The magnetization curve of the spin-(5/2, ½, 1) Heisenberg trimerized chain

Each cell n ∈ ℤ has spins aₙ, bₙ and cₙ of lengths 5/2, ½ and 1 (ħ = 1), and

H = H₀ − h Sᶻ_total, with H₀ = Σₙ [aₙ·bₙ + bₙ·cₙ + 0.5 cₙ·aₙ₊₁].

Bound M, the ground state's Sᶻ per cell, for h ≥ 0.

Bounds on energies, M and h are rounded outwards (lower ones down, upper ones up). Widths come from the printed bounds.

Let e(h) be the ground-state energy per cell. At h = 3.6, the translates of

K = a₂·b₂ + 0.75 b₁·c₁ + 0.25 b₂·c₂ + 0.5 c₁·a₂ − 3.6 aᶻ₂ − bᶻ₁ − 2.6 bᶻ₂ − 3.5 cᶻ₁ − 0.1 cᶻ₂

add up to H. The lowest sectors of K begin at −11.519 for total Sᶻ = 3/2 (31 states), −11.780 for 5/2 (23), −11.946 for 7/2 (13) and −12.02701 for 9/2 (5). So e(3.6) ≥ −12.028.

Below, L ≤ e comes in the same way from clusters of up to seven spins, with optimized weights. These are separate certificates, which are not printed, and L(3.6) = −11.9458 improves on the bound from K. A matrix-product state with ⟨H₀⟩ ≤ ε and magnetization m (both rounded safely) gives e ≤ U = ε − hm, rounded up. Reversing all spins shows that M ≥ 0 for h > 0. A ground state at h is a trial state at h′, so (h′ − h)M ≤ U(h) − L(h′), and the best h′ on each side gives the last column. A cluster certificate proves M = 4 for h > 4.287.

h | ε | m | U | L | proved M
0 | −3.8478 | 0 | −3.8478 | −3.889 | within ±0.60
0.4 | −3.6629 | 0.9525 | −4.0439 | −4.084 | 0.38 to 1.26
0.8 | −3.378 | 1.4047 | −4.5017 | −4.545 | 1.04 to 1.77
1.2 | −2.8629 | 1.9185 | −5.1651 | −5.207 | 1.55 to 2.23
1.6 | −2.1136 | 2.4436 | −6.0233 | −6.057 | 2.04 to 2.83
2 | −1.1445 | 3 | −7.1445 | −7.1518 | 2.71 to 3.01
2.4 | −1.1445 | 3 | −8.3445 | −8.3471 | 2.981 to 3.002
2.8 | −1.1445 | 3 | −9.5445 | −9.546 | 2.9935 to 3.0017
3.2 | −1.1445 | 3 | −10.7445 | −10.7456 | 2.9967 to 3.0033
3.6 | −1.1445 | 3 | −11.9445 | −11.9458 | 2.998 to 3.017
4 | −0.7083 | 3.1092 | −13.1451 | −13.15111 | 2.99 to 3.64
4.4 | 3 | 4 | −14.6 | −14.6 | 4

The trial energy −1.1445 − 3h exceeds L(2) by at most 0.0073 and L(3.6) by at most 0.0013, so 3 − 0.0073/(h − 2) ≤ M ≤ 3 + 0.0013/(3.6 − h) in between. For 2.4 ≤ h ≤ 3.2, this keeps M within 2.981 to 3.004, where 3 is 3/4 of saturation. The trial state at h = 2 has, averaged over n, ⟨aᶻₙ⟩ = 2.382, ⟨bᶻₙ⟩ = −0.297, ⟨cᶻₙ⟩ = 0.914, ⟨aₙ·bₙ⟩ = −1.472, ⟨bₙ·cₙ⟩ = −0.688 and ⟨cₙ·aₙ₊₁⟩ = 2.031.

At h = 2.8, the rows 2.4 and 3.6 give (−8.3471 + 9.5445)/0.4 ≤ M ≤ (−9.5445 + 11.9458)/0.8. That interval depends on the cluster (a run of sites in the order a₁, b₁, c₁, a₂, …) as follows. The row b₁…c₂ beats the −12.028 of K on the same cluster, because K has simple weights in place of the optimal ones.

best of up to three clusters of each length, by the sum of both L | L(2.4) | L(3.6) | M(2.8) | width, as a part of saturation | time
c₁…c₂ | −8.371 | −12.021 | 2.93 to 3.10 | 4.3% | 0.08 s
b₁…c₂ | −8.365 | −11.9516 | 2.948 to 3.009 | 1.5% | 0.1 s
c₁…b₃ | −8.3522 | −11.951 | 2.980 to 3.009 | 0.73% | 0.3 s
first table (up to 7 spins) | −8.3471 | −11.9458 | 2.9935 to 3.0017 | 0.21% | 0.9 s

The rounded table can't prove an exactly flat plateau, but it limits how wide one can be. A state of magnetization M has ⟨H₀⟩ ≥ L + hM for every row of the first table. To be a ground state it must lie at or below every trial energy, which is possible only between the fields listed here for chosen values of M.

M | ⟨H₀⟩ ≥ | lowest h | highest h
0 | −3.889 | 0 | (−3.6629 + 3.889)/0.9525 ≤ 0.24
1 | −3.684 | (−3.684 + 3.8478)/1 ≥ 0.16 | (−3.378 + 3.684)/(1.4047 − 1) ≤ 0.76
2 | −2.807 | (−2.807 + 3.378)/(2 − 1.4047) ≥ 0.95 | (−2.1136 + 2.807)/(2.4436 − 2) ≤ 1.57
3 | −1.1456 | (−1.1456 + 2.1136)/(3 − 2.4436) ≥ 1.73 | (−0.7083 + 1.1456)/(3.1092 − 3) ≤ 4.01